CH⁵⁺ at a bond length of 0.6: a lower bound from the local energy of a Jastrow function, built term by term from a shortlist

Two electrons move around these fixed nuclei, with positions (x, y, z) in bohr:
  1: charge 6 at (0, 0, −0.003)
  2: charge 1 at (0, 0, 0.597)
E is the ground-state energy. In atomic units, without the constant repulsion between the nuclei, H = −∇²/2 + V, where ∇ acts on the coordinates of both electrons, u is the distance between them, and V is 1/u plus the sum over electrons and nuclei of −(charge)/(distance). Write Δ for ∇².
A variational calculation with many Gaussians gives −35.756, a little above E (computed). The task is to prove a lower bound without a basis set.

Terms that are alike share a coefficient, and are written as sums:
  Σ is over all the nuclei
  Σ_A is over nucleus 1
  Σ_B is over nucleus 2
  Σ_K is over the pair (1, 2), 0.60 apart
Inside a sum, a is an electron's distance from the first nucleus and b from the second. So |∇a| = 1 and Δa = 2/a, and c = ∇a·∇b is the cosine of the angle between the directions to the two nuclei. Also r² = x² + y² + z². A term for one electron stands for its sum over both.
Terms for both electrons depend on u and, inside a sum, on the electrons' distances a₁ and a₂ from the nucleus, on Hylleraas's coordinates s = a₁ + a₂ and t = a₁ − a₂, and on the scalar product h of their positions measured from it. In those terms p = a₁a₂, and c is instead h/p, the cosine of the angle between the electrons. Then
  |∇s|² = 2, |∇t|² = 2, |∇u|² = 2, |∇h|² = (s² + t²)/2, ∇s·∇t = 0, ∇s·∇u = s(1 − c)/u, ∇s·∇h = sc, ∇t·∇u = t(1 + c)/u, ∇t·∇h = −tc, ∇u·∇h = −u, Δs = 2s/p, Δt = −2t/p, Δu = 4/u, Δh = 0.

The local energy of φ = exp(−S) is
  W = Hφ/φ = V + ΔS/2 − |∇S|²/2.
For any state ψ, integration by parts gives ⟨ψ|H − W|ψ⟩ = ∫|∇ψ − ψ∇φ/φ|²/2 ≥ 0, so E ≥ inf W (Barta's inequality). Here S must be finite inside the region. It may have cusps, but no kink across a surface, which would add a delta function to W. W is concave in the coefficients of S, so optimizing them is a convex problem with one constraint for each configuration, and only a few constraints are active. Adding a multiple of f to S changes W at the rate Δf/2 − ∇S·∇f. It can raise the best bound by at most its coefficient times the sum of these rates, weighted by the active constraints' Lagrange multipliers. Limits are for ε → 0⁺. Where W diverges, the constraint is that its leading coefficient is not negative, and the rates are those of that coefficient. The rates use the printed coefficients. Multipliers and optimized values are only computed. The multipliers add up to 1, apart from those where W diverges, and negligible ones are left out. “Proved” means that W ≥ the bound was verified for all configurations by interval arithmetic on boxes, with 1/r as a coordinate far away, and with each pole bounded through its coefficient. In six dimensions that is costly, so only the last S is proved. To keep it affordable, the optimization holds the coefficient of each pole at a nucleus above 0.072, and that of 1/u above 0.15. The proved bound is rounded down, and the gaps and the final percentage come from the printed energies.

Start with S = α Σ_A(a) + β Σ_B(a), a product of orbitals on all the nuclei. W's poles at the nuclei must not be negative, so α ≥ 6 and β ≥ 1. But far away all the ∇a are parallel, so |∇S|² tends to at least 98, and the best bound is only −49. S needs each cusp only near its own nucleus.

The first new term comes from a scan of logarithms and reciprocals of sums over the nuclei, with constants sized from the charges and the variational calculation. Every candidate in turn is added, with all the coefficients roughly optimized, and one is picked by how much of the gap to the computed E it closes, with a penalty for its length. The other candidates shown are sampled afterwards, favouring those that gain, but leaving out any that beat it or nearly tie.

Round 1. About 70 candidates are tried for a term γf, including these:
  f = ln(Σ(1/(1 + a)⁴)), for which, with m for the sum, ∇m = Σ((−4/(1 + a)⁵)∇a), Δm = Σ(20/(1 + a)⁶ − 8/(a(1 + a)⁵)) and Δf = Δm/m − |∇m|²/m².
  f = ln(Σ(1/(0.1 + a)⁴)), for which, with m for the sum, ∇m = Σ((−4/(0.1 + a)⁵)∇a), Δm = Σ(20/(0.1 + a)⁶ − 8/(a(0.1 + a)⁵)) and Δf = Δm/m − |∇m|²/m².
  f = ln(Σ(1/(1 + a)²)), for which, with m for the sum, ∇m = Σ((−2/(1 + a)³)∇a), Δm = Σ(6/(1 + a)⁴ − 4/(a(1 + a)³)) and Δf = Δm/m − |∇m|²/m².
With all the coefficients optimized again:
  f | best γ | bound
  ln(Σ(1/(1 + a)⁴)) | −0.48 | −38.6
  ln(Σ(1/(0.1 + a)⁴)) | −0.069 | −41.8
  ln(Σ(1/(1 + a)²)) | −1.4 | −39.0
Keep ln(Σ(1/(1 + a)⁴)), so that S = α Σ_A(a) + β Σ_B(a) + γ ln(Σ(1/(1 + a)⁴)).
Refined further, the optimum has γ ≈ −0.482, β ≈ −0.0432 and α ≈ 4.48, and before rounding gives inf W ≈ −38.62 (computed), which leaves a gap of 2.9 to the computed E.
At the optimum, the active constraints are:
  (1) electron 1 at (0.09, 0, 0.02), 0.093 from nucleus 1; electron 2 at (0, 0, 0.85), 0.25 from nucleus 2; u ≈ 0.83: multiplier 0.57
  (2) electron 1 at (0.17, 0, 0), 0.17 from nucleus 1; electron 2 at (−0.17, 0, 0), 0.17 from nucleus 1; u ≈ 0.34: multiplier 0.43

Later terms often gain nothing until others are there, so a larger search, which is not shown, first makes a shortlist. From about 230 simple terms, sized in the same way, it adds many to S, picking each to reduce the mean square of W's shortfall below a goal near the computed E. It then drops the least useful of them until nine are left, and repeats the adding and dropping twice more.
The later rounds go back to the S of round 1, and only decide in what order to add these terms, and when to stop. Each optimizes roughly with every unused one, then fully with the three that look best, and keeps the best of those. Their pairs are tried too, and the best pair is kept instead if it does clearly better and none of the three gains much alone. Only then are the pairs shown, without near-ties. A few other terms are drawn at random for comparison. They are never kept, and are left out if they nearly tie with the best of the three, or beat it.

Round 2. The shortlist has nine candidates for a term δf, and these look best:
  f = ln(30 Σ_A(exp(−8a)) + Σ_B(exp(−8a))).
  f = Σ_A(u/(1 + s)), Δf = Σ_A(4/(u(1 + s)) − 2s(1 − c)/(u(1 + s)²) − 2su/(p(1 + s)²) + 4u/(1 + s)³).
  f = Σ_A(u/(0.3 + s)), Δf = Σ_A(4/(u(0.3 + s)) − 2s(1 − c)/(u(0.3 + s)²) − 2su/(p(0.3 + s)²) + 4u/(0.3 + s)³).
Others, for comparison:
  f = Σ_A(u²/(0.3 + s)³), Δf = Σ_A(12/(0.3 + s)³ − 12s(1 − c)/(0.3 + s)⁴ − 6su²/(p(0.3 + s)⁴) + 24u²/(0.3 + s)⁵).
  f = ln(5 Σ_A(exp(−3a)) + Σ_B(exp(−3a))).
With all the coefficients optimized again:
  f | rates at (1), (2) | weighted sum | best δ | bound
  ln(30 Σ_A(exp(−8a)) + Σ_B(exp(−8a))) | −19, −0.73 | −11 | −0.11 | −37.64
  Σ_A(u/(1 + s)) | −1.5, −5.2 | −3.1 | −0.21 | −38.17
  Σ_A(u/(0.3 + s)) | −2.0, −11 | −5.9 | −0.10 | −38.17
  Σ_A(u²/(0.3 + s)³) | −0.50, −19 | −8.5 | −0.067 | −38.30
  ln(5 Σ_A(exp(−3a)) + Σ_B(exp(−3a))) | −4.2, 0.36 | −2.2 | −0.58 | −37.84
Keep ln(30 Σ_A(exp(−8a)) + Σ_B(exp(−8a))), so that S = α Σ_A(a) + β Σ_B(a) + γ ln(Σ(1/(1 + a)⁴)) + δ ln(30 Σ_A(exp(−8a)) + Σ_B(exp(−8a))).
Refined further, the optimum has δ ≈ −0.115, γ ≈ −0.243, β ≈ −0.0091 and α ≈ 4.31, and before rounding gives inf W ≈ −37.64 (computed), which leaves a gap of 1.9.
At the optimum, the active constraints are:
  (1) electron 1 at (−0.2, 0, 0.02), 0.20 from nucleus 1; electron 2 at (0.25, 0, 0.02), 0.25 from nucleus 1; u ≈ 0.45: multiplier 0.605
  (2) electron 1 at (0.1, 0, 0.01), 0.10 from nucleus 1; electron 2 at (−0.45, 0, 0.55), 0.45 from nucleus 2; u ≈ 0.77: multiplier 0.39
  (3) electron 1 at (0.08, 0, 0.03), 0.087 from nucleus 1; electron 2 at (−0.01, 0, 0.96), 0.36 from nucleus 2; u ≈ 0.93: multiplier 0.005
  (4) electron 1 at (ε, 0, −0.003), on nucleus 1; electron 2 at (0.42, 0, 0.57), 0.42 from nucleus 2; u ≈ 0.71: εW → α − 3.47γ − 8δ − 6 (to three digits), multiplier 1.7

Round 3. The shortlist has eight candidates for a term ηf, and these look best:
  f = Σ_A(u²/(1 + s)³), Δf = Σ_A(12/(1 + s)³ − 12s(1 − c)/(1 + s)⁴ − 6su²/(p(1 + s)⁴) + 24u²/(1 + s)⁵).
  f = Σ_A(u/(1 + s)).
  f = Σ_A(u/(0.3 + s)).
Others, for comparison:
  f = Σ_A(t²/(0.3 + s + u)²), Δf = Σ_A(4/(0.3 + s + u)² − 4t²/(p(0.3 + s + u)²) − 8t²(2 + c)/(u(0.3 + s + u)³) − 4st²/(p(0.3 + s + u)³) + 12st²(1 − c)/(u(0.3 + s + u)⁴) + 24t²/(0.3 + s + u)⁴).
  f = Σ_K((a − b)²/(a + b)²), Δf = Σ_K(4(a − b)/(a(a + b)²) − 4(a − b)/(b(a + b)²) + 4(1 − c)/(a + b)² − 4(a − b)²/(a(a + b)³) − 4(a − b)²/(b(a + b)³) + 12(1 + c)(a − b)²/(a + b)⁴).
With all the coefficients optimized again:
  f | rates at (1), (2), (3), (4) | weighted sum | best η | bound
  Σ_A(u²/(1 + s)³) | −1.9, −1.7, −0.27, −0.18 | −2.1 | −0.24 | −37.4422
  Σ_A(u/(1 + s)) | −5.0, −3.9, −1.2, −0.24 | −5.0 | −0.14 | −37.3315
  Σ_A(u/(0.3 + s)) | −8.8, −6.1, −1.6, −0.70 | −8.9 | −0.069 | −37.3323
  Σ_A(t²/(0.3 + s + u)²) | 1.4, −0.95, −2.9, −0.68 | −0.69 | no gain (meaning under about 1% of what is left to gain)
  Σ_K((a − b)²/(a + b)²) | 13, −2.2, −5.9, −6.7 | −4.4 | no gain
Keep Σ_A(u/(1 + s)), so that S = α Σ_A(a) + β Σ_B(a) + γ ln(Σ(1/(1 + a)⁴)) + δ ln(30 Σ_A(exp(−8a)) + Σ_B(exp(−8a))) + η Σ_A(u/(1 + s)).
Refined further, the optimum has η ≈ −0.138, δ ≈ −0.121, γ ≈ −0.347, β ≈ 0.008 and α ≈ 3.93, and before rounding gives inf W ≈ −37.33 (computed), which leaves a gap of 1.6.
At the optimum, the active constraints are:
  (1) electron 1 at (0.086, 0.001, 0.04), 0.096 from nucleus 1; electron 2 at (0.519, 0, 0.595), 0.52 from nucleus 2; u ≈ 0.70: multiplier 0.58
  (2) electron 1 at (0.2, 0, −0.03), 0.20 from nucleus 1; electron 2 at (−0.2, 0, −0.03), 0.20 from nucleus 1; u ≈ 0.40: multiplier 0.27
  (3) electron 1 at (0.085, 0, −0.011), 0.085 from nucleus 1; electron 2 at (0.494, 0, −0.054), 0.50 from nucleus 1; u ≈ 0.41: multiplier 0.13
  (4) electron 1 at (0.03, 0, 0.08), 0.088 from nucleus 1; electron 2 at (0.02, 0, 1.01), 0.41 from nucleus 2; u ≈ 0.93: multiplier 0.02

Round 4. The shortlist has seven candidates for a term ζf, and these look best:
  f = Σ_A(u²/(1 + s)³).
  f = Σ_A(t²/(0.3 + u)), Δf = Σ_A(4/(0.3 + u) − 4t²/(p(0.3 + u)) − 4t²(2 + c)/(u(0.3 + u)²) + 4t²/(0.3 + u)³).
  f = Σ_B(1/(0.1 + a²)), Δf = Σ_B(8a²/(0.1 + a²)³ − 6/(0.1 + a²)²).
Others, for comparison:
  f = Σ_A(√(0.03 + a²)), Δf = Σ_A(3/√(0.03 + a²) − a²/((0.03 + a²)√(0.03 + a²))).
  f = Σ_B(t²/(0.2 + s + u)), Δf = Σ_B(4/(0.2 + s + u) − 4t²/(p(0.2 + s + u)) − 4t²(2 + c)/(u(0.2 + s + u)²) − 2st²/(p(0.2 + s + u)²) + 4st²(1 − c)/(u(0.2 + s + u)³) + 8t²/(0.2 + s + u)³).
With all the coefficients optimized again:
  f | rates at (1), (2), (3), (4) | weighted sum | best ζ | bound
  Σ_A(u²/(1 + s)³) | 1.1, −1.8, 1.7, 0.71 | 0.39 | 0.69 | −37.12
  Σ_A(t²/(0.3 + u)) | −13, 2.9, −12, −16 | −8.6 | −0.12 | −36.81
  Σ_B(1/(0.1 + a²)) | 19, 26, 21, 17 | 21 | 0.010 | −37.17
  Σ_A(√(0.03 + a²)) | 0.036, 0.29, 1.2, −0.18 | 0.25 | 0.096 | −37.31
  Σ_B(t²/(0.2 + s + u)) | 1.3, 1.0, 0.32, 2.0 | 1.1 | 0.076 | −37.26
Keep Σ_A(t²/(0.3 + u)), so that S = α Σ_A(a) + β Σ_B(a) + γ ln(Σ(1/(1 + a)⁴)) + δ ln(30 Σ_A(exp(−8a)) + Σ_B(exp(−8a))) + η Σ_A(u/(1 + s)) + ζ Σ_A(t²/(0.3 + u)).
Refined further, the optimum has ζ ≈ −0.115, η ≈ −0.277, δ ≈ −0.106, γ ≈ −0.277, β ≈ −0.00297 and α ≈ 4.27, and before rounding gives inf W ≈ −36.81 (computed), which leaves a gap of 1.1.
At the optimum, the active constraints are:
  (1) electron 1 at (−0.02, 0.21, 0.02), 0.21 from nucleus 1; electron 2 at (0.21, 0, 0.02), 0.21 from nucleus 1; u ≈ 0.31: multiplier 0.53
  (2) electron 1 at (0.16, 0, 0.03), 0.16 from nucleus 1; electron 2 at (0.44, 0, 0.55), 0.44 from nucleus 2; u ≈ 0.59: multiplier 0.33
  (3) electron 1 at (0.08, 0.11, 0.02), 0.14 from nucleus 1; electron 2 at (0.37, 0, 0.05), 0.37 from nucleus 1; u ≈ 0.31: multiplier 0.12
  (4) electron 1 at (0.17, 0, 0.06), 0.18 from nucleus 1; electron 2 at (0.02, 0, 0.95), 0.35 from nucleus 2; u ≈ 0.90: multiplier 0.02
  (5) electron 1 at (ε², 0, −0.003), on nucleus 1; electron 2 at (0.6ε, 0, −0.003 − 0.8ε), on nucleus 1; u → 0: ε²W → α − 3.47γ − 8δ − 6 (to three digits), multiplier 2.7

Round 5. The shortlist has six candidates for a term κf, and these look best:
  f = Σ_B(1/(0.1 + a²)).
  f = Σ_A(ln(0.2 + s)), Δf = Σ_A(2s/(p(0.2 + s)) − 2/(0.2 + s)²).
  f = Σ_K(1/(0.01 + ab)), Δf = Σ_K(−2a/(b(0.01 + ab)²) − 2b/(a(0.01 + ab)²) − 2c/(0.01 + ab)² + 2a²/(0.01 + ab)³ + 2b²/(0.01 + ab)³ + 4abc/(0.01 + ab)³).
Others, for comparison:
  f = Σ_A(u²/(0.2 + s)³), Δf = Σ_A(12/(0.2 + s)³ − 12s(1 − c)/(0.2 + s)⁴ − 6su²/(p(0.2 + s)⁴) + 24u²/(0.2 + s)⁵).
  f = z/√(0.01 + r²), Δf = 3r²z/((0.01 + r²)²√(0.01 + r²)) − 5z/((0.01 + r²)√(0.01 + r²)).
With all the coefficients optimized again:
  f | rates at (1), (2), (3), (4), (5) | weighted sum | best κ | bound
  Σ_B(1/(0.1 + a²)) | 18, 34, 16, 63, 0 | 24 | 0.0081 | −36.66
  Σ_A(ln(0.2 + s)) | −5.9, −4.5, −4.4, −4.4, 5.0 | 8.3 | 0.047 | −36.57
  Σ_K(1/(0.01 + ab)) | 390, 350, 460, 310, −6000 | −16000 | −0.000028 | −36.51
  Σ_A(u²/(0.2 + s)³) | 1.5, 8.9, 14, 4.0, 0 | 5.5 | 0.017 | −36.73
  z/√(0.01 + r²) | −4.3, −9.1, −8.7, −13, 0 | −6.6 | −0.0046 | −36.79
Keep Σ_K(1/(0.01 + ab)), so that S = α Σ_A(a) + β Σ_B(a) + γ ln(Σ(1/(1 + a)⁴)) + δ ln(30 Σ_A(exp(−8a)) + Σ_B(exp(−8a))) + η Σ_A(u/(1 + s)) + ζ Σ_A(t²/(0.3 + u)) + κ Σ_K(1/(0.01 + ab)).
Refined further, the optimum has κ ≈ −0.0000281, ζ ≈ −0.166, η ≈ −0.269, δ ≈ −0.0961, γ ≈ −0.183, β ≈ 0.0307 and α ≈ 4.5, and before rounding gives inf W ≈ −36.51 (computed), which leaves a gap of 0.75.
At the optimum, the active constraints are:
  (1) electron 1 at (0.15, 0, −0.02), 0.15 from nucleus 1; electron 2 at (0.33, 0, 0.5), 0.34 from nucleus 2; u ≈ 0.55: multiplier 0.501
  (2) electron 1 at (−0.04, 0.14, 0), 0.15 from nucleus 1; electron 2 at (0.14, 0, 0), 0.14 from nucleus 1; u ≈ 0.23: multiplier 0.37
  (3) electron 1 at (0.053, 0, −0.075), 0.089 from nucleus 1; electron 2 at (0.219, 0, 0.072), 0.23 from nucleus 1; u ≈ 0.22: multiplier 0.12
  (4) electron 1 at (0.18, 0, 0.02), 0.18 from nucleus 1; electron 2 at (0.01, 0, 0.86), 0.26 from nucleus 2; u ≈ 0.86: multiplier 0.009
  (5) electron 1 at (ε², 0, −0.003), on nucleus 1; electron 2 at (0.5ε, 0, −0.003 − 0.9ε), on nucleus 1; u → 0: ε²W → α − 3.47γ − 8δ − 6000κ − 6 (to three digits), multiplier 0.099

Round 6. The shortlist has five candidates for a term νf, and these look best:
  f = Σ_B(1/(0.1 + a²)).
  f = Σ_A(√(0.1 + a²)), Δf = Σ_A(3/√(0.1 + a²) − a²/((0.1 + a²)√(0.1 + a²))).
  f = Σ_A(u²/(1 + s)³).
Another, for comparison:
  f = Σ_K(ln(0.03 + (a − b)²)), Δf = Σ_K(4(a − b)/(a(0.03 + (a − b)²)) − 4(a − b)/(b(0.03 + (a − b)²)) + 4(1 − c)/(0.03 + (a − b)²) + 8(a − b)²(c − 1)/(0.03 + (a − b)²)²).
With all the coefficients optimized again:
  f | rates at (1), (2), (3), (4), (5) | weighted sum | best ν | bound
  Σ_B(1/(0.1 + a²)) | 23, 16, 27, 63, 0 | 21 | 0.0059 | −36.42
  Σ_A(√(0.1 + a²)) | −1.6, 3.5, 3.0, −3.4, 0 | 0.82 | 0.16 | −36.44
  Σ_A(u²/(1 + s)³) | 0.63, 0.14, 1.1, 0.065, 0 | 0.50 | 0.32 | −36.38
  Σ_K(ln(0.03 + (a − b)²)) | −37, −17, −25, −9.5, −3.1 | −28 | −0.0013 | −36.47
Keep Σ_A(u²/(1 + s)³), so that S = α Σ_A(a) + β Σ_B(a) + γ ln(Σ(1/(1 + a)⁴)) + δ ln(30 Σ_A(exp(−8a)) + Σ_B(exp(−8a))) + η Σ_A(u/(1 + s)) + ζ Σ_A(t²/(0.3 + u)) + κ Σ_K(1/(0.01 + ab)) + ν Σ_A(u²/(1 + s)³).
Refined further, the optimum has ν ≈ 0.319, κ ≈ −0.0000242, ζ ≈ −0.175, η ≈ −0.383, δ ≈ −0.101, γ ≈ −0.191, β ≈ 0.0268 and α ≈ 4.46, and before rounding gives inf W ≈ −36.38 (computed), which leaves a gap of 0.62.

Round 7. The shortlist has four candidates for a term τf, and these look best:
  f = Σ_A(u/(0.3 + s)).
  f = Σ_B(1/(0.1 + a²)).
  f = Σ_A(√(0.1 + a²)).
Another, for comparison:
  f = Σ_K(ln(0.1 + (a − b)²)), Δf = Σ_K(4(a − b)/(a(0.1 + (a − b)²)) − 4(a − b)/(b(0.1 + (a − b)²)) + 4(1 − c)/(0.1 + (a − b)²) + 8(a − b)²(c − 1)/(0.1 + (a − b)²)²).
With all the coefficients optimized again:
  f | best τ | bound
  Σ_A(u/(0.3 + s)) | 0.079 | −36.36
  Σ_B(1/(0.1 + a²)) | 0.0056 | −36.30
  Σ_A(√(0.1 + a²)) | 0.087 | −36.37
  Σ_K(ln(0.1 + (a − b)²)) | −0.0057 | −36.33
Keep Σ_B(1/(0.1 + a²)), so that S = α Σ_A(a) + β Σ_B(a) + γ ln(Σ(1/(1 + a)⁴)) + δ ln(30 Σ_A(exp(−8a)) + Σ_B(exp(−8a))) + η Σ_A(u/(1 + s)) + ζ Σ_A(t²/(0.3 + u)) + κ Σ_K(1/(0.01 + ab)) + ν Σ_A(u²/(1 + s)³) + τ Σ_B(1/(0.1 + a²)).
Refined further, the optimum has τ ≈ 0.00574, ν ≈ 0.326, κ ≈ −0.0000208, ζ ≈ −0.167, η ≈ −0.39, δ ≈ −0.0935, γ ≈ −0.204, β ≈ 0.0507 and α ≈ 4.49, and before rounding gives inf W ≈ −36.3 (computed), which leaves a gap of 0.54.
At the optimum, the active constraints with the largest multipliers, apart from those where W diverges, are:
  (1) electron 1 at (0.19, 0, −0.01), 0.19 from nucleus 1; electron 2 at (−0.19, 0, −0.01), 0.19 from nucleus 1; u ≈ 0.38: multiplier 0.41
  (2) electron 1 at (0.16, 0, 0.01), 0.16 from nucleus 1; electron 2 at (0.2, 0, 0.45), 0.25 from nucleus 2; u ≈ 0.44: multiplier 0.3
  (3) electron 1 at (0.073, 0, −0.027), 0.077 from nucleus 1; electron 2 at (0.238, 0, −0.03), 0.24 from nucleus 1; u ≈ 0.17: multiplier 0.12
  (4) electron 1 at (0.03, 0, −0.17), 0.17 from nucleus 1; electron 2 at (0.17, 0, 0.08), 0.19 from nucleus 1; u ≈ 0.29: multiplier 0.08

Round 8. The shortlist has three candidates for a term ξf:
  f = Σ_A(ln(0.2 + s)).
  f = Σ_A(u/(0.3 + s)).
  f = Σ_A(√(0.1 + a²)).
Another, for comparison:
  f = Σ_K(ln(a² + b²)), Δf = Σ_K(12/(a² + b²) − 4a²/(a² + b²)² − 4b²/(a² + b²)² − 8abc/(a² + b²)²).
With all the coefficients optimized again:
  f | best ξ | bound
  Σ_A(ln(0.2 + s)) | −0.023 | −36.28
  Σ_A(u/(0.3 + s)) | 0.044 | −36.29
  Σ_A(√(0.1 + a²)) | 0.13 | −36.21
  Σ_K(ln(a² + b²)) | −0.0050 | −36.28
Keep Σ_A(√(0.1 + a²)), so that S = α Σ_A(a) + β Σ_B(a) + γ ln(Σ(1/(1 + a)⁴)) + δ ln(30 Σ_A(exp(−8a)) + Σ_B(exp(−8a))) + η Σ_A(u/(1 + s)) + ζ Σ_A(t²/(0.3 + u)) + κ Σ_K(1/(0.01 + ab)) + ν Σ_A(u²/(1 + s)³) + τ Σ_B(1/(0.1 + a²)) + ξ Σ_A(√(0.1 + a²)).
Refined further, the optimum has ξ ≈ 0.129, τ ≈ 0.00775, ν ≈ 0.273, κ ≈ −0.0000273, ζ ≈ −0.164, η ≈ −0.36, δ ≈ −0.0978, γ ≈ −0.225, β ≈ 0.0539 and α ≈ 4.34, and before rounding gives inf W ≈ −36.21 (computed), which leaves a gap of 0.45.
At the optimum, the active constraints with the largest multipliers are:
  (1) electron 1 at (−0.216, 0, −0.107), 0.24 from nucleus 1; electron 2 at (0.216, 0, −0.106), 0.24 from nucleus 1; u ≈ 0.43: multiplier 0.442
  (2) electron 1 at (0.16, 0, −0.11), 0.19 from nucleus 1; electron 2 at (0.43, 0, 0.54), 0.43 from nucleus 2; u ≈ 0.70: multiplier 0.16
  (3) electron 1 at (0.17, 0, −0.04), 0.17 from nucleus 1; electron 2 at (0.24, 0, 0.46), 0.28 from nucleus 2; u ≈ 0.50: multiplier 0.15
  (4) electron 1 at (0, 0, 0.038), 0.041 from nucleus 1; electron 2 at (0, 0, 0.153), 0.16 from nucleus 1; u ≈ 0.12: multiplier 0.15

Round 9. The shortlist has two candidates for a term θf:
  f = Σ_A(ln(0.2 + s)).
  f = Σ_A(u/(0.3 + s)).
Others, for comparison:
  f = Σ(ln(1 + s)), Δf = Σ(2s/(p(1 + s)) − 2/(1 + s)²).
  f = Σ_A(u²/(0.2 + s + u)²), Δf = Σ_A(12/(0.2 + s + u)² − 8s(1 − c)/(0.2 + s + u)³ − 24u/(0.2 + s + u)³ − 4su²/(p(0.2 + s + u)³) + 12su(1 − c)/(0.2 + s + u)⁴ + 24u²/(0.2 + s + u)⁴).
  f = Σ(t²/(1 + s)), Δf = Σ(4/(1 + s) − 4t²/(p(1 + s)) − 2st²/(p(1 + s)²) + 4t²/(1 + s)³).
With all the coefficients optimized again:
  f | best θ | bound
  Σ_A(ln(0.2 + s)) | 0.15 | −36.10
  Σ_A(u/(0.3 + s)) | 0.078 | −36.16
  Σ(ln(1 + s)) | 0.091 | −36.20
  Σ_A(u²/(0.2 + s + u)²) | 0.079 | −36.17
  Σ(t²/(1 + s)) | no gain
Keep Σ_A(ln(0.2 + s)), so that S = α Σ_A(a) + β Σ_B(a) + γ ln(Σ(1/(1 + a)⁴)) + δ ln(30 Σ_A(exp(−8a)) + Σ_B(exp(−8a))) + η Σ_A(u/(1 + s)) + ζ Σ_A(t²/(0.3 + u)) + κ Σ_K(1/(0.01 + ab)) + ν Σ_A(u²/(1 + s)³) + τ Σ_B(1/(0.1 + a²)) + ξ Σ_A(√(0.1 + a²)) + θ Σ_A(ln(0.2 + s)).
Refined further, the optimum has θ ≈ 0.143, ξ ≈ 0.511, τ ≈ 0.00591, ν ≈ 0.336, κ ≈ −0.0000144, ζ ≈ −0.267, η ≈ −0.391, δ ≈ −0.0964, γ ≈ −0.21, β ≈ 0.0497 and α ≈ 3.95, and before rounding gives inf W ≈ −36.1 (computed), which leaves a gap of 0.34.
At the optimum, the active constraints are:
  (1) electron 1 at (−0.04, 0.25, −0.07), 0.26 from nucleus 1; electron 2 at (0.25, 0, −0.07), 0.26 from nucleus 1; u ≈ 0.38: multiplier 0.593
  (2) electron 1 at (0.001, 0, 0.046), 0.049 from nucleus 1; electron 2 at (0.004, 0, 0.179), 0.18 from nucleus 1; u ≈ 0.13: multiplier 0.17
  (3) electron 1 at (−0.04, 0, −0.08), 0.087 from nucleus 1; electron 2 at (0.28, 0, 0.48), 0.30 from nucleus 2; u ≈ 0.64: multiplier 0.13
  (4) electron 1 at (0.22, 0, −0.13), 0.25 from nucleus 1; electron 2 at (0.25, 0, 0.46), 0.29 from nucleus 2; u ≈ 0.59: multiplier 0.1
  (5) electron 1 at (0, 0, 0.78), 0.18 from nucleus 2; electron 2 at (0, 0, −0.19), 0.19 from nucleus 1; u ≈ 0.97: multiplier 0.007
  (6) electron 1 at (ε, 0, −0.003), on nucleus 1; electron 2 at (0.9/ε, 0, −0.3/ε), far away: εW → α − 3.47γ − 8δ − 2ζ − 6000κ − 6 (to three digits), multiplier 0.044

Round 10. The shortlist has one candidate for a term ωf:
  f = Σ_A(u/(0.3 + s)).
Others, for comparison:
  f = 1/(0.01 + r²), Δf = 8r²/(0.01 + r²)³ − 6/(0.01 + r²)².
  f = ln(Σ(exp(−5a))), for which, with m for the sum, ∇m = Σ((−5 exp(−5a))∇a), Δm = Σ((25 − 10/a) exp(−5a)) and Δf = Δm/m − |∇m|²/m².
With all the coefficients optimized again:
  f | rates at (1), (2), (3), (4), (5), (6) | weighted sum | best ω | bound
  Σ_A(u/(0.3 + s)) | −2.3, 25, −11, −0.98, −4.8, 0 | 1.3 | 0.074 | −36.04
  1/(0.01 + r²) | 1100, −11000, −390, 700, 1200, 0 | −1200 | −0.000044 | −36.08
  ln(Σ(exp(−5a))) | 21, −67, −26, 7.7, 6.3, −4.8 | −1.7 | −0.024 | −36.07
Keep Σ_A(u/(0.3 + s)), so that S = α Σ_A(a) + β Σ_B(a) + γ ln(Σ(1/(1 + a)⁴)) + δ ln(30 Σ_A(exp(−8a)) + Σ_B(exp(−8a))) + η Σ_A(u/(1 + s)) + ζ Σ_A(t²/(0.3 + u)) + κ Σ_K(1/(0.01 + ab)) + ν Σ_A(u²/(1 + s)³) + τ Σ_B(1/(0.1 + a²)) + ξ Σ_A(√(0.1 + a²)) + θ Σ_A(ln(0.2 + s)) + ω Σ_A(u/(0.3 + s)).
Refined further, the optimum has ω ≈ 0.0757, θ ≈ 0.127, ξ ≈ 0.473, τ ≈ 0.00625, ν ≈ 0.483, κ ≈ −0.00000833, ζ ≈ −0.247, η ≈ −0.606, δ ≈ −0.0945, γ ≈ −0.216, β ≈ 0.051 and α ≈ 4.02, and before rounding gives inf W ≈ −36.041 (computed), which leaves a gap of 0.29.

With the coefficients rounded one at a time, optimizing the rest again, and with room left for the interval arithmetic,
  S = 3.973 Σ_A(a) + 0.05 Σ_B(a) − 0.215 ln(Σ(1/(1 + a)⁴)) − 0.1 ln(30 Σ_A(exp(−8a)) + Σ_B(exp(−8a))) − 0.62 Σ_A(u/(1 + s)) − 0.25 Σ_A(t²/(0.3 + u)) − 0.000009 Σ_K(1/(0.01 + ab)) + 0.5 Σ_A(u²/(1 + s)³) + 0.006 Σ_B(1/(0.1 + a²)) + 0.48 Σ_A(√(0.1 + a²)) + 0.13 Σ_A(ln(0.2 + s)) + 0.08 Σ_A(u/(0.3 + s))
is proved to give E ≥ −36.07. Without the electrons' repulsion the energy would be −39.35 (computed), so the bound recovers about 91% of what the repulsion adds.